A strict-correlation bound on the ground state of two electrons hopping on 8 sites of a body-centred cubic lattice

A finite lattice model has two spin-polarized electrons, at most one per site. With coordinates in units of 1/√3, the sites are A (2,2,0), B (1,3,1), C (2,0,2), D (0,2,2), E (2,2,2), F (3,1,3), G (3,3,3), H (4,0,4). The Coulomb pair energy 120/r is rounded to w = 120, 104, 73, 63, 60, 42, 40 at squared distances r² = 1, 4/3, 8/3, 11/3, 4, 8, 9. An attraction −w to each of A and H (−170 on the site itself) gives the rounded site energies v = A −212, B −160, C −146, D −115, E −164, F −183, G −126, H −212. With n_i counting the particles on site i, the Hamiltonian is Ĥ = T + Σ v_i n_i + W, where W is the total repulsion and T hops with amplitude −t = −30 along the bonds AB, BD, BE, CF, EF, EG, FH. E₀ is its lowest eigenvalue.

Bounds are rounded outwards (lower ones down, upper ones up). Gaps come from the printed numbers.

The pair energies are
    B  C   D   E   F   G   H
A 120 73  73 104  63  63  42
B     63 120 120  60  73  40
C         73 104 120  63  73
D            104  63  63  42
E                120 120  60
F                    104 120
G                         63

Upper bounds. Without hopping, the best configuration (list of occupied sites) is AH, with repulsion 42 and site energy −424, so E₀ ≤ −382. A trial vector from diagonalizing 28 states gives E₀ ≤ −417.62, with ⟨n⟩ = A 0.69, B 0.25, C 0.02, D 0.02, E 0.05, F 0.24, G 0.003, H 0.73. Gaps are relative to the 35.62 that hopping gains.

Lower bounds. For any potential u, Ĥ = (T + Σ (v_i + u_i) n_i) + (W − Σ u_i n_i). The first part describes free fermions, and is at least the sum of its lowest filled levels, which are rounded down here. The second is classical, and is at least its minimum over the 28 configurations.
1. Take u = 0. The filled levels sum to −241.41 − 229.05 = −470.46. The classical minimum is 40, at BH. So E₀ ≥ −430.46 (gap 36%).
2. Take u = −v, which leaves bare hopping. The filled levels sum to −64.08 − 42.43 = −106.51. The classical minimum is 42 − 424 = −382, at AH. So E₀ ≥ −488.51 (gap 199%).
3. Take the mean field of the trial occupations, Σ_{j≠i} w_ij ⟨n_j⟩, rounded and shifted: u = (11, 63, 82, 60, 106, 83, 68, 0). The filled levels sum to −220.31 − 209.93 = −430.24. The classical minimum is 63 − 150 = −87, at CG. So E₀ ≥ −517.24 (gap 280%).
4. Maximize over u, which is Kohn–Sham theory with the strictly correlated functional, and round: u = (27, 24, 24, 27, 45, 21, 21, 0). The filled levels sum to −230.07 − 204.02 = −434.09. The classical minimum is 63 − 48 = 15, at AF (tied with AG, AH, BC, BF, DF, DG, DH and EH). So E₀ ≥ −419.09 (gap 4.1%).

Before u is rounded, mixtures of the free ground states and of the classical minima share one density, A 0.64, B 0.26, C 0.02, D 0.02, E 0.08, F 0.25, G 0.01, H 0.72 (uncertified). The determinant of the filled levels is itself a trial state, with energy at most −416.4. The gap of 1.47 has two sources: the trial vector lies 0.51 above step 4's sum of levels and 0.96 above its classical minimum. Eight of the vector's likeliest configurations are
configuration | repulsion W | Σu | W − Σu above its minimum | probability
AH | 42 | 27 | 0 | 0.501
BH | 40 | 24 | 1 | 0.188
AF | 63 | 48 | 0 | 0.166
BF | 60 | 45 | 0 | 0.060
EH | 60 | 45 | 0 | 0.030
DH | 42 | 27 | 0 | 0.013
AC | 73 | 51 | 7 | 0.012
AE | 104 | 72 | 17 | 0.011

Changing the hopping, with u optimized anew and each gap relative to that hopping's gain:
t | E₀ ≥, with u = 0 | E₀ ≥, best u | E₀ ≤ | gap
2 | −384.3 | −382.16166 | −382.16003 | 1.0%
8 | −387.5 | −384.5972 | −384.5676 | 1.2%
20 | −405.7 | −398.538 | −398.116 | 2.6%
30 | −430.5 | −419.09 | −417.62 | 4.1%
80 | −592.0 | −571.98 | −566.07 | 3.2%
200 | −1011.8 | −988.28 | −980.14 | 1.4%